Three different atoms in a one-dimensional trap

Atoms A, B and C of masses 2, 3 and 3 move on a continuous line, each in a harmonic trap with ħ = ω = 1. Pairs repel by gδ(x − x′), with g(AB) = 2, g(AC) = 5 and g(BC) = 5. E is the second level of even parity of the internal motion, without the centre of mass's ½.

Bounds are rounded outwards (lower ones down, upper ones up). Gaps come from the printed numbers.

In mass-scaled coordinates this is a plane oscillator, where a pair of reduced mass μ makes a δ line of strength γ = g√μ: 2√(6/5) = 2.1909 for AB, 5√(6/5) = 5.4772 for AC and 5√(3/2) = 6.1237 for BC. Each ordering fills a wedge of angle φ, with cos²φ = (6/5) × (6/5)/2² = 9/25 (53.13°) for BAC, cos²φ = (6/5) × (3/2)/3² = 1/5 (63.43°) for ABC and cos²φ = (6/5) × (3/2)/3² = 1/5 (63.43°) for ACB. Free levels are 1, 3, 3, 3, 5, 5, 5, 5, …, and hard cores on all three pairs give 1 + 180°/63.43° in ACB, so 3 ≤ E ≤ 3.838.

In the free states with (2, 0), (1, 1) and (0, 2) quanta along and across AB, √π V = 2.1909 × [[1, 0, 0], [0, 0, 0], [0, 0, 1/2]] + 5.4772 × [[0.3344, 0.0272, 0.3456], [0.0272, 0.6912, 0.3123], [0.3456, 0.3123, 0.4744]] + 6.1237 × [[9/25, 0.1131, 6/25], [0.1131, 12/25, −0.3960], [6/25, −0.3960, 33/50]] ≈ [[6.227, 0.842, 3.363], [0.842, 6.725, −0.714], [3.363, −0.714, 7.735]], with eigenvalues 3.190, 7.069 and 10.428, so first order estimates 3 + 3.190/√π = 4.800, beyond even the hard-core value.

Weinstein weakens each line by letting it act on only n Hermite modes. With G their free resolvent, each negative eigenvalue of 1/γ + G(ε) is a level lifted above ε. Take ε = 3.26 and the mode exp(−x²/2), which leaves 2.76 for the motion across. On one line G = Γ(−1.13)/2Γ(−0.63) = −0.9761. Between lines √π G = Σⱼ C(2j, j) 4⁻ʲ cos²ʲφ/(2j + 1 − ε):
AB and AC: −1/2.26 − (9/50)/0.26 + (243/5000)/1.74 + 0.0146/3.74 + 0.00459/5.74 + …, so the whole series gives G = −0.6217
AB and BC: −1/2.26 − (1/10)/0.26 + (3/200)/1.74 + (1/400)/3.74 + (7/16000)/5.74 + …, so G = −0.4613
AC and BC: −1/2.26 − (1/10)/0.26 + (3/200)/1.74 + (1/400)/3.74 + (7/16000)/5.74 + …, so G = −0.4613.
On AB, AC and BC, 1/γ + G = [[0.4564 − 0.9761, −0.6217, −0.4613], [−0.6217, 0.1826 − 0.9761, −0.4613], [−0.4613, −0.4613, 0.1633 − 0.9761]], with eigenvalues −1.75, −0.371 and −0.0095. Of four free levels under 3.26, one can stay, so E ≥ 3.26. At 3.31, [[−0.334, −0.553, −0.421], [−0.553, −0.608, −0.421], [−0.421, −0.421, −0.628]] lifts two of four, too few.

Rayleigh–Ritz with polynomials in each wedge's polar coordinates gives upper bounds. Gaps are relative to the shift from 3, about 0.632.
n | trial functions | lower | upper | gap | time
1 | hard cores | 3.26 | 3.84 | 92% | 0.12 s
2 | 19 | 3.630 | 3.675 | 7.1% | 0.13 s
4 | 61 | 3.63165 | 3.63176 | 0.017% | 0.15 s
8 | 127 | 3.631726 | 3.631740 | 0.0022% | 0.20 s
16 | 271 | 3.6317363 | 3.6317394 | 0.00049% | 0.41 s
32 | 433 | 3.63173851 | 3.63173934 | 0.00013% | 1.1 s
So 3.63173851 ≤ E ≤ 3.63173934. Eight modes give 3.568 without AB (whose trial ⟨V⟩ is 0.057), 3.404 without AC (whose trial ⟨V⟩ is 0.089) and 3.549 without BC (whose trial ⟨V⟩ is 0.026).

The same methods enclose the other low levels of this symmetry.
level | free | bounds (lower at n = 8) | all cores hard
lowest | 1 | [3.14767, 3.14866] | 1 + 180°/63.43° ≈ 3.838 in ABC
third | 3 | [3.999219, 3.999234] | 1 + 180°/53.13° ≈ 4.388 in BAC
fourth | 3 | [5.0295, 5.0335] | 3 + 180°/63.43° ≈ 5.838 in ABC
fifth | 5 | [5.594772, 5.594826] | 3 + 180°/63.43° ≈ 5.838 in ACB
sixth | 5 | [5.933019, 5.933043] | 3 + 180°/53.13° ≈ 6.388 in BAC

Scaling all couplings:
g(AB), g(AC), g(BC) | lower at n = 16 | upper
0.2, 0.5, 0.5 | 3.1584824 | 3.1584835
1, 2.5, 2.5 | 3.4895573 | 3.4895624
4, 10, 10 | 3.7262047 | 3.7262061
20, 50, 50 | 3.8140091 | 3.8140097